An electron and two charges in a hard spheroid

Let r₁ and r₂ be the distances from z = −0.5 and z = 0.5 on the axis. An electron is kept to r₁ + r₂ < 5, with ψ = 0 on the boundary and H = −½∇² + 1/r₁ − 1/r₂, in effective atomic units. Enclose E, the lowest level with L_z = 0, in the 3D continuum.

Bounds are rounded outwards (lower ones down, upper ones up), as are the least and greatest ratios before they are added. Gaps come from the printed numbers.

Removing the wall and the repulsion gives E ≥ −1/2.

With ξ, η = (r₁ ± r₂) and ψ = f(ξ)g(η), 2r₁r₂(H − ε)ψ/ψ = α(ξ) + β(η), where
  αf = (1 − ξ²)f″ − 2ξf′ − ½εξ²f,
  βg = (η² − 1)g″ + 2ηg′ + (½εη² − 2η)g.
For positive f and g that vanish at the wall, min α + min β ≥ 0 proves E ≥ ε, and max α + max β ≤ 0 proves E ≤ ε, since (H − ε)ψ/ψ then has one sign (Barta). Put ξ = 1 + 4t in f and η = 1 − 2t in g, with derivatives in t from now on. When a quotient's numerator and denominator are expanded in t^j(1 − t)^(n − j), it is a weighted mean of the ratios of their coefficients.

At ε = 0.51:
  αf = −(½t + t²)f″ − (0.5 + 2t)f′ − (0.255 + 2.04t + 4.08t²)f, and a finite α needs f″(1) = −(5/3)f′(1),
  f = (1 − t)(21 − 10t + 6t² − 9t³ + 5t⁴ − t⁵) = 21 − 31t + 16t² − 15t³ + 14t⁴ − 6t⁵ + t⁶,
  α = (10.145 + 5.21t − 49.81t² + 115.855t³ − 127.395t⁴ + 68.775t⁵ − 18.36t⁶ + 4.08t⁷)/(21 − 10t + 6t² − 9t³ + 5t⁴ − t⁵),
  with ratios 10.145/21 ≈ 0.4831, 76.225/137 ≈ 0.5564, 194.495/387 ≈ 0.5026, 300.03/606 ≈ 0.4951, 297.2/564 ≈ 0.5270, 174.815/311 ≈ 0.5621, 53.65/94 ≈ 0.5707, 8.5/12 ≈ 0.7083.
  βg = −(t − t²)g″ − (1 − 2t)g′ − (1.745 − 2.98t − 1.02t²)g,
  g = 36 − 47t + 20t² − 3t³,
  β = (−15.82 + 15.295t + 8.76t² − 19.105t³ + 11.46t⁴ − 3.06t⁵)/(36 − 47t + 20t² − 3t³),
  with ratios −15.82/36 ≈ −0.4394, −63.805/133 ≈ −0.4797, −88.26/192 ≈ −0.4597, −59.255/135 ≈ −0.4389, −18.39/46 ≈ −0.3998, −2.47/6 ≈ −0.4117.
Since 0.483 − 0.480 > 0, E ≥ 0.51.

At ε = 0.58:
  αf = −(½t + t²)f″ − (0.5 + 2t)f′ − (0.29 + 2.32t + 4.64t²)f,
  f = (1 − t)(48 − 11t − 4t² − 6t³ + 3t⁴) = 48 − 59t + 7t² − 2t³ + 9t⁴ − 3t⁵,
  α = (15.58 + 25.33t − 95.54t² + 114.56t³ − 58.39t⁴ + 20.88t⁵ − 13.92t⁶)/(48 − 11t − 4t² − 6t³ + 3t⁴),
  with ratios 15.58/48 ≈ 0.3246, 118.81/277 ≈ 0.4289, 264.81/661 ≈ 0.4006, 297.3/828 ≈ 0.3591, 199.05/571 ≈ 0.3486, 85.75/205 ≈ 0.4183, 8.5/30 ≈ 0.2833.
  βg = −(t − t²)g″ − (1 − 2t)g′ − (1.71 − 2.84t − 1.16t²)g,
  g = 73 − 93t + 35t² − 2t³ − t⁴,
  β = (−31.83 + 40.35t − 11.29t² − 13.06t³ + 16.63t⁴ − 5.16t⁵ − 1.16t⁶)/(73 − 93t + 35t² − 2t³ − t⁴),
  with ratios −31.83/73 ≈ −0.4360, −150.63/345 ≈ −0.4366, −286.99/665 ≈ −0.4316, −291.32/668 ≈ −0.4361, −164.24/368 ≈ −0.4463, −45.47/105 ≈ −0.4330, −5.52/12 ≈ −0.4600.
Since 0.429 − 0.431 < 0, E ≤ 0.58.

Polynomials fitted to flatten α and β do better, and are checked exactly. Numerical solutions guide the fits and each ε. The ranges are taken at ε ≈ E, and gaps are relative to the rise 1.04 above the free level for charge 1.
degree | range of α | range of β | lower | upper | relative gap | seconds
2 | 1.0 | 0.11 | −0.11 | 0.73 | 0.81 | 0.2
3 | 0.31 | 0.0073 | 0.45 | 0.77 | 0.31 | 0.2
4 | 0.15 | 0.0010 | 0.478 | 0.576 | 0.094 | 0.09
6 | 0.014 | 2.0e-6 | 0.5393 | 0.5480 | 0.0084 | 0.1
8 | 0.0015 | 1.8e-9 | 0.54443 | 0.54528 | 8.2e-4 | 0.1
11 | 4.2e-5 | 4.5e-14 | 0.544875 | 0.544900 | 2.4e-5 | 0.2
15 | 3.0e-7 | 4.0e-16 | 0.54488770 | 0.54488788 | 1.7e-7 | 0.2
α and β approach the separation constants 0.4436 and −0.4436 (uncertified).

Scaling the wall and both foci together:
focus's z | lower | upper
0.35 | 1.38278 | 1.38279
0.45 | 0.73309 | 0.73310
0.5 | 0.54488 | 0.54489
0.7 | 0.15384 | 0.15385